A spin-6 Bose gas with collision energies 6, 4, 0, 7, 1, 1, 7: bounds for all particle numbers

N bosons of spin f = 6 share one spatial mode, so each has 13 states. With n_F the number of pairs of total spin F = 0, 2, 4, 6, 8, 10, 12,
H = 6 n₀ + 4 n₂ + 7 n₆ + n₈ + n₁₀ + 7 n₁₂.
Bound the ground-state energy E_N for every N, and the energy per pair e = lim 2E_N/N².

After allowing for any numerical error, bounds are rounded outwards (lower ones down, upper ones up), and the certificate's constant and x_F terms down. Gaps and percentages come from the printed numbers.

The energy per pair is linear in the fractions x_F of pairs with each F, and any condensate bounds it from above. In one Zeeman state the x_F are squared Clebsch–Gordan coefficients, and the energies are about 7 for |6⟩, 4.130 for |5⟩, 3.460 for |4⟩, 4.718 for |3⟩, 3.648 for |2⟩, 3.954 for |1⟩ and 4.145 for |0⟩. The lowest has x = (0, 0, 0, 0, 45/133, 110/437, 66/161). Among all superpositions of two Zeeman states, the following have the two lowest interior minima. The state √p |5⟩ + √(1 − p) |−2⟩ has at most (95/23) p² + 3.6485 (1 − p)² + (9983/5083) p(1 − p), which is at most 2.426 at p = 0.459. The state √p |4⟩ + √(1 − p) |−4⟩ has at most (557/161) p² + (557/161) (1 − p)² + 3.1676 p(1 − p), which is at most 2.522 at p = 1/2. Varying all 13 amplitudes gives e ≤ 2.147, with x ≈ (0.006, 0.014, 0.241, 0.033, 0.225, 0.294, 0.187).

For k = 1, …, 12, the rank-k multipole's square, N + 2 Σ R_k(F) n_F with the 6j symbol R_k(F) = 13{6 6 F; 6 6 k}, isn't negative. So G_k = Σ R_k(F) x_F ≥ −1/(N − 1), which tends to 0. Minimizing over the x_F under such conditions bounds e from below. Start from e ≥ 0 at x₄ = 1, and each time impose the violated one that gains most. Only the closest runners-up are named, and bounds come from the unrounded minima.
1. G₁ = (−42 x₀ − 39 x₂ − 32 x₄ − 21 x₆ − 6 x₈ + 13 x₁₀ + 36 x₁₂)/42 is −16/21 there. Imposing G₁ ≥ 0 gives e ≥ 0.711, at x₄ = 13/45 and x₁₀ = 32/45. In its place, G₉ (which was −0.35) would give 0.536, G₄ (which was −0.37) would give 0.511 and G₆ (which was −0.27) would give 0.395.
2. G₂ = (770 x₀ + 609 x₂ + 280 x₄ − 105 x₆ − 370 x₈ − 275 x₁₀ + 484 x₁₂)/770 is −0.149 there. Imposing G₂ ≥ 0 gives e ≥ 1.314, at x₄ = 88/255, x₁₀ = 188/345 and x₁₂ = 43/391. In its place, G₃ (which was −0.29) would give 1.024, G₄ (which was −0.13) would give 0.815 and G₉ (which was −0.075) would give 0.783.
3. G₃ = (−308 x₀ − 184 x₂ + 19 x₄ + 140 x₆ + 58 x₈ − 132 x₁₀ + 121 x₁₂)/308 is −0.169 there. Imposing G₃ ≥ 0 gives e ≥ 1.801, at x₄ ≈ 0.286, x₈ ≈ 0.226, x₁₀ ≈ 0.307 and x₁₂ ≈ 0.181. In its place, G₄ (which was −0.12) would give 1.684.
4. G₆ = (14212 x₀ − 1938 x₂ − 3800 x₄ + 5253 x₆ − 4710 x₈ + 5797 x₁₀ + 484 x₁₂)/14212 is −0.020 there. Imposing G₆ ≥ 0 gives e ≥ 1.919, at x₄ ≈ 0.279, x₆ ≈ 0.020, x₈ ≈ 0.205, x₁₀ ≈ 0.316 and x₁₂ ≈ 0.180. In its place, G₉ (which was −0.020) would give 1.881.
5. G₉ = (−9044 x₀ + 4522 x₂ − 3192 x₄ + 1505 x₆ + 2762 x₈ + 349 x₁₀ + 4 x₁₂)/9044 is −0.020 there. Imposing G₉ ≥ 0 gives e ≥ 2.039, at x₂ ≈ 0.014, x₄ ≈ 0.254, x₆ ≈ 0.027, x₈ ≈ 0.216, x₁₀ ≈ 0.307 and x₁₂ ≈ 0.182. In its place, G₄ (which was −0.0090) would give 1.943.
All 12 now hold. As Σ x_F = 1,
6 x₀ + 4 x₂ + 7 x₆ + x₈ + x₁₀ + 7 x₁₂ ≥ 2.0396 + 0.1834 G₁ + 3.971 G₂ + 5.358 G₃ + 5.853 G₆ + 5.977 G₉ + 5.6548 x₀,
so for every N, 2.0396 N(N − 1) − 21.3424 N ≤ 2E_N ≤ 2.147 N(N − 1). This certificate is rounded.

Unrounded, the best condensate has, for k ≤ 8, G₁ ≈ 0, G₂ ≈ 0.0039, G₃ ≈ 0.0055, G₄ ≈ 0.021, G₅ ≈ 0.17, G₆ ≈ 0.0034, G₇ ≈ 0.081, G₈ ≈ 0.19. With its energy rounded up to 2.147, the excess of 0.1074 over 2.0396 comes from the certificate's terms (multiplier times value in the unrounded state), led by 5.6548·0.00576 for x₀ (30%), 5.358·0.00547 for G₃ (27%), 5.853·0.00343 for G₆ (19%), 3.971·0.00388 for G₂ (14%) and 5.977·0.00164 for G₉ (9%). The other 1% is rounding.

Any q of the bosons have at least the q-particle ground energy, so that energy per pair also bounds e. It can be taken for the plain H, or after subtracting the best multiples of the G_k.
q | levels | e ≥, plain | e ≥, with G_k | gap | time
2 | 7 | 0.000 | 2.039 | 7.3% | 2 ms
3 | 25 | 0.426 | 2.039 | 7.3% | 0.2 s
4 | 86 | 0.869 | 2.039 | 7.3% | 0.5 s
6 | 676 | 1.277 | 2.039 | 7.3% | 3 s
Gaps are shares of 330/91 − 2.147, the gain over the mean pair energy. So 2.039 ≤ e ≤ 2.147. With the energy capped at that upper bound, the linear program proves that the optimal condensate has x₀ ≤ 0.019 and a spin per boson, √(42 G₁), of at most 2.06.

At finite N, the bounds on E_N are:
N | ≥ (same certificate) | ≥ (linear program at this N) | ≤ (diagonalization) | ≤ (condensate)
4 | −30.5 | 2.4 | 5.3 | 12.9
5 | −33.0 | 4.7 | 9.0 | 21.5
6 | −33.5 | 7.8 | 19.2 | 32.3
8 | −28.3 | 18.4 | 41.6 | 60.2
9 | −22.7 | 28.4 | 56.8 | 77.3